He⁺ in a hard sphere with a magnetic field

In atomic units and without spin, H = ½(p + A)² − 2/r, with A = 5(−y, x, 0), in the continuum ball r < 1, with ψ = 0 at its wall. Enclose E, the lowest level with L_z = −2 and even parity in z. Levels are counted within that sector.

Bounds are rounded outwards (lower ones and floors down, upper ones up). Gaps come from the printed numbers.

Split off U = 12.5(x² + y²), which is at least 0 in the ball. The rest, including 5L_z, separates, and local energies bound its first levels:
level | orbital | at least
1 | 3d | 3.31
2 | 5g | 20.58
3 | 4d | 27.25

Try f = r²(1 − r)Y(2, −2), where Y(ℓ, m) are normalized spherical harmonics with Condon–Shortley signs.
  (x² + y²)Y(2, −2) = r²[(6/7)Y(2, −2) − (2√3/21)Y(4, −2)], and ⟨r²⟩ = 28/55.
With ⟨½p²⟩ = 18 and ⟨1/r⟩ = 3/2, E ≤ 18 − 3 − 10 + 60/11 ≤ 10.46, and the variance is 174.0. Temple's bound E ≥ ⟨H⟩ − variance/(ρ − ⟨H⟩) needs a floor ρ under level 2 but above ⟨H⟩, and 20.58 is one.

To raise it, replace U by sU, so that every level rises with s. A floor ρ for one level then stays valid at larger s. There, each negative root of (H − ρ)v = μ(H − ρ)²v in a basis gives a floor ρ + 1/μ for one of the levels below (Lehmann). With 56 polynomials, and each s chosen beforehand from their Ritz values:
s | floor used | new floors, from level 1 | seconds, given the matrices
1 | 27.25 for level 3 | 7.68, 24.32 | 0.002
With ρ = 24.32 as the floor for level 2, the single function f gives about 10.455 − 174.0/13.87, so E ≥ −3. Four orthogonal functions, each normalized, do better:
function | row of H | row of H² | coefficient
r²(1 − r)Y(2, −2) | 10.455, 9.211, −1.117, 0 | 283.274, 852.894, −54.341, −35.474 | 50
r²(1 − r)(r − 7/10)Y(2, −2) | 9.211, 39.359, −0.693, −0.857 | 852.894, 3406.672, −81.940, −142.933 | −12
r⁴(1 − r)Y(4, −2) | −1.117, −0.693, 31.094, 19.120 | −54.341, −81.940, 1893.329, 4285.664 | 4
r⁴(1 − r)(r − 11/14)Y(4, −2) | 0, −0.857, 19.120, 80.593 | −35.474, −142.933, 4285.664, 15171.390 | −1
That mixture has ⟨H⟩ ≈ 20776.293/2661 ≈ 7.808, ⟨H²⟩ ≈ 172699.158/2661 ≈ 64.900 and variance 3.94, so 7.56 ≤ E ≤ 7.81.

Lehmann's lower bound is Temple's for the best mixture. Here it and Ritz's upper bound use polynomials in r, x, y and z that vanish at the wall, and Δ ≈ 16.6 is the distance to level 2.
degree | functions | Lehmann from 20.58 | Lehmann from 24.32 | Ritz | gap/Δ | seconds, given the matrices
3 | 1 | −7 | −3 | 11 | 0.84 | 0.003
4 | 2 | 7.47 | 7.56 | 7.77 | 0.013 | 0.003
5 | 4 | 7.57 | 7.61 | 7.72 | 0.0066 | 0.003
6 | 6 | 7.675 | 7.6801 | 7.6881 | 4.8e-4 | 0.003
7 | 9 | 7.68614 | 7.68669 | 7.68711 | 2.5e-5 | 0.003
9 | 16 | 7.6870005 | 7.6870010 | 7.6870023 | 7.8e-8 | 0.003

The best function has ⟨x² + y²⟩ ≈ 0.335 (f has 0.436), and its largest weights are 0.99711 on Y(2, −2), 0.00288 on Y(4, −2) and 4.1e-6 on Y(6, −2) (uncertified).

Scaling the applied field:
factor | steps in s | level 2's floor before | after | lower | upper
0.1 | 0 | 29.58 | 29.58 | 12.3557 | 12.3558
0.3 | 0 | 27.58 | 27.58 | 10.7198 | 10.7199
0.7 | 1 | 23.58 | 25.45 | 8.5029 | 8.5030
1 | 1 | 20.58 | 24.32 | 7.6870 | 7.6871
1.3 | 1 | 17.58 | 23.74 | 7.4886 | 7.4887